Four particles on a line with contact forces, of masses 1, 3, 1 and ∞

In the 1D continuum (ħ = 1), four particles with masses 1, 3, 1 and ∞ have
H = p₁²/2 + p₂²/6 + p₃²/2 − 2δ(x₁₂) − 3δ(x₁₃) − 6δ(x₁₄) − 3δ(x₂₄) − 2δ(x₃₄).
E is the bottom of the spectrum, with particle 4 fixed, with no exchange symmetry imposed. Here xᵢⱼ = xᵢ − xⱼ.

Final and intermediate bounds are rounded outwards (lower ones down, upper ones up). Percentage gaps come from the printed bounds.

1. Pairs. If the momentum k is conjugate to a separation x, the lowest level of ak² − gδ(x) is −g²/(4a). A sum of such terms is at least the sum of their minima, and repulsions can be dropped. If each particle splits its kinetic energy equally among its attractive pairs, they get a = 1/4, 5/12, 1/6, 1/12, 1/4, and E ≥ −(2·4/(1/4) + 9/(5/12) + 36/(1/6) + 9/(1/12))/4 = −94.4.

2. Local energy. The kinks of ψ = exp(−(1/2)(3|x₁₂| + 3|x₁₃| + 12|x₁₄| + 18|x₂₄| + 4|x₃₄|)) cancel every δ. With the particles in a given order, ψ decays along each gap at a rate that sums the coefficients across it. Let Q = Σ (change of rate at a particle)²/(its mass). With rates in units of 1/2, Hψ/ψ = −(1/8)Q. Up to symmetry the orders are
1234: rates 18, 33, 34; Q = 18² + 15²/3 + 1² = 400
1243: rates 18, 33, 7; Q = 18² + 15²/3 + 7² = 448
1324: rates 18, 19, 34; Q = 18² + 1² + 15²/3 = 400
1342: rates 18, 19, 21; Q = 18² + 1² + 21²/3 = 472
1423: rates 18, 28, 7; Q = 18² + 21²/3 + 7² = 520
1432: rates 18, 28, 21; Q = 18² + 7² + 21²/3 = 520
2134: rates 21, 33, 34; Q = 21²/3 + 12² + 1² = 292
2143: rates 21, 33, 7; Q = 21²/3 + 12² + 7² = 340
2314: rates 21, 28, 34; Q = 21²/3 + 7² + 6² = 232
2413: rates 21, 19, 7; Q = 21²/3 + 12² + 7² = 340
3124: rates 7, 19, 34; Q = 7² + 12² + 15²/3 = 268
3214: rates 7, 28, 34; Q = 7² + 21²/3 + 6² = 232
By Barta's inequality a worst order, 1423, gives E ≥ −(1/8)·520 = −65.

3. The same ψ as a trial state. An order's weight is its relative multiplicity (1 unless marked) over the product of its rates:
Σ weights = 1/20196 + 1/4158 + 1/11628 + 1/7182 + 1/3528 + 1/10584 + 1/23562 + 1/4851 + 1/19992 + 1/2793 + 1/4522 + 1/6664 ≤ 0.0019211,
Σ weights·Q = 400/20196 + 448/4158 + 400/11628 + 472/7182 + 520/3528 + 520/10584 + 292/23562 + 340/4851 + 232/19992 + 340/2793 + 268/4522 + 232/6664 ≥ 0.73409,
so E ≤ −(1/8)·0.73409/0.0019211 ≤ −47.76.

Result: −65 ≤ E ≤ −47.76. Relative to the trial state's total binding, 47.76, the gaps are 97.7% (equal shares) and 36.1% (local energy). Orders equivalent to 1423 hold 14.8% of ψ², and those equivalent to 2413, with the largest weight, hold 18.6%.

The same argument bounds each pair of fragments. Their largest Q add up to one of these values, each shown for one split:
234 and 1: 18²/3 + 4² = 124
134 and 2: 15² + 7² = 274
124 and 3: 15² + 21²/3 = 372
123 and 4: 6² + 3²/3 + 3² = 48
34 and 12: 4² + 3² + 3²/3 = 28
24 and 13: 18²/3 + 3² + 3² = 126
23 and 14: 12² = 144
So the break-up threshold is at least −(1/8)·372 = −46.5, and the cluster is bound by at least 1.26.

Second case. Four particles with masses 3, 1, 1 and ∞ have
H = p₁²/6 + p₂²/2 + p₃²/2 − 3δ(x₁₃) − 4δ(x₁₄) − 2δ(x₂₃) − 6δ(x₂₄) − 3δ(x₃₄).

1. Pairs. If each particle splits its kinetic energy equally among its attractive pairs, they get a = 1/4, 1/12, 5/12, 1/4, 1/6, and E ≥ −(9/(1/4) + 16/(1/12) + 4/(5/12) + 36/(1/4) + 9/(1/6))/4 = −108.9.

2. Local energy. The kinks of ψ = exp(−(1/4)(9|x₁₃| + 48|x₁₄| + 4|x₂₃| + 24|x₂₄| + 12|x₃₄|)) cancel every δ. With rates in units of 1/4, Hψ/ψ = −(1/32)Q. Up to symmetry the orders are
1234: rates 57, 85, 84; Q = 57²/3 + 28² + 1² = 1868
1243: rates 57, 85, 25; Q = 57²/3 + 28² + 25² = 2492
1324: rates 57, 64, 84; Q = 57²/3 + 7² + 20² = 1532
1342: rates 57, 64, 28; Q = 57²/3 + 7² + 28² = 1916
1423: rates 57, 45, 25; Q = 57²/3 + 20² + 25² = 2108
1432: rates 57, 45, 28; Q = 57²/3 + 17² + 28² = 2156
2134: rates 28, 85, 84; Q = 28² + 57²/3 + 1² = 1868
2143: rates 28, 85, 25; Q = 28² + 57²/3 + 25² = 2492
2314: rates 28, 45, 84; Q = 28² + 17² + 39²/3 = 1580
2413: rates 28, 64, 25; Q = 28² + 39²/3 + 25² = 1916
3124: rates 25, 64, 84; Q = 25² + 39²/3 + 20² = 1532
3214: rates 25, 45, 84; Q = 25² + 20² + 39²/3 = 1532
By Barta's inequality a worst order, 1243, gives E ≥ −(1/32)·2492 = −623/8 ≥ −77.88.

3. The same ψ as a trial state.
Σ weights = 1/406980 + 1/121125 + 1/306432 + 1/102144 + 1/64125 + 1/71820 + 1/199920 + 1/59500 + 1/105840 + 1/44800 + 1/134400 + 1/94500 ≤ 0.00012489,
Σ weights·Q = 1868/406980 + 2492/121125 + 1532/306432 + 1916/102144 + 2108/64125 + 2156/71820 + 1868/199920 + 2492/59500 + 1580/105840 + 1916/44800 + 1532/134400 + 1532/94500 ≥ 0.24834,
so E ≤ −(1/32)·0.24834/0.00012489 ≤ −62.13.

Result: −77.88 ≤ E ≤ −62.13. Relative to the trial state's total binding, 62.13, the gaps are 75.3% (equal shares) and 25.4% (local energy). Orders equivalent to 1243 hold 6.6% of ψ², and those equivalent to 2413, with the largest weight, hold 17.9%.

The same argument bounds each pair of fragments. Their largest Q add up to one of these values, each shown for one split:
234 and 1: 28² + 16² = 1040
134 and 2: 57²/3 + 21² = 1524
124 and 3: 48²/3 + 24² = 1344
123 and 4: 9²/3 + 4² + 13² = 212
34 and 12: 12² = 144
24 and 13: 24² + 9²/3 + 9² = 684
23 and 14: 4² + 4² + 48²/3 = 800
So the break-up threshold is at least −(1/32)·1524 ≥ −47.63, and the cluster is bound by at least 14.5.

Third case. Four particles with masses 1, 1, 3 and ∞ have
H = p₁²/2 + p₂²/2 + p₃²/6 − δ(x₁₂) − 6δ(x₁₃) + δ(x₁₄) − 2δ(x₂₃) − 6δ(x₂₄) − 6δ(x₃₄).

1. Pairs. If each particle splits its kinetic energy equally among its attractive pairs, they get a = 5/12, 11/36, 2/9, 1/6, 1/18, and E ≥ −(1/(5/12) + 36/(11/36) + 4/(2/9) + 36/(1/6) + 36/(1/18))/4 = −27561/110 ≥ −250.6.

2. Local energy. The kinks of ψ = exp(−(1/2)(|x₁₂| + 9|x₁₃| − 2|x₁₄| + 3|x₂₃| + 12|x₂₄| + 36|x₃₄|)) cancel every δ. With rates in units of 1/2, Hψ/ψ = −(1/8)Q. Up to symmetry the orders are
1234: rates 8, 22, 46; Q = 8² + 14² + 24²/3 = 452
1243: rates 8, 22, 48; Q = 8² + 14² + 48²/3 = 1028
1324: rates 8, 38, 46; Q = 8² + 30²/3 + 8² = 428
1342: rates 8, 38, 16; Q = 8² + 30²/3 + 16² = 620
1423: rates 8, 58, 48; Q = 8² + 10² + 48²/3 = 932
1432: rates 8, 58, 16; Q = 8² + 42²/3 + 16² = 908
2134: rates 16, 22, 46; Q = 16² + 6² + 24²/3 = 484
2143: rates 16, 22, 48; Q = 16² + 6² + 48²/3 = 1060
2314: rates 16, 58, 46; Q = 16² + 42²/3 + 12² = 988
2413: rates 16, 38, 48; Q = 16² + 10² + 48²/3 = 1124
3124: rates 48, 38, 46; Q = 48²/3 + 10² + 8² = 932
3214: rates 48, 58, 46; Q = 48²/3 + 10² + 12² = 1012
By Barta's inequality the worst order, 2413, gives E ≥ −(1/8)·1124 = −140.5.

3. The same ψ as a trial state.
Σ weights = 1/8096 + 1/8448 + 1/13984 + 1/4864 + 1/22272 + 1/7424 + 1/16192 + 1/16896 + 1/42688 + 1/29184 + 1/83904 + 1/128064 ≤ 0.00089696,
Σ weights·Q = 452/8096 + 1028/8448 + 428/13984 + 620/4864 + 932/22272 + 908/7424 + 484/16192 + 1060/16896 + 988/42688 + 1124/29184 + 932/83904 + 1012/128064 ≥ 0.67303,
so E ≤ −(1/8)·0.67303/0.00089696 ≤ −93.7.

Result: −140.5 ≤ E ≤ −93.7. Relative to the trial state's total binding, 93.7, the gaps are 167% (equal shares) and 49.9% (local energy). Orders equivalent to 2413 hold 3.8% of ψ², and those equivalent to 1342, with the largest weight, hold 22.9%.

The same argument bounds each pair of fragments. Their largest Q (0 for one without attraction) add up to one of these values, each shown for one split:
234 and 1: 15² + 39²/3 = 732
134 and 2: 45²/3 + 11² = 796
124 and 3: 13² + 3² = 178
123 and 4: 10² + 2² + 12²/3 = 152
34 and 12: 36²/3 + 1² + 1² = 434
24 and 13: 12² + 9² + 9²/3 = 252
23 and 14: 3² + 3²/3 = 12
So the break-up threshold is at least −(1/8)·796 = −99.5, which is too low for −93.7 to prove binding.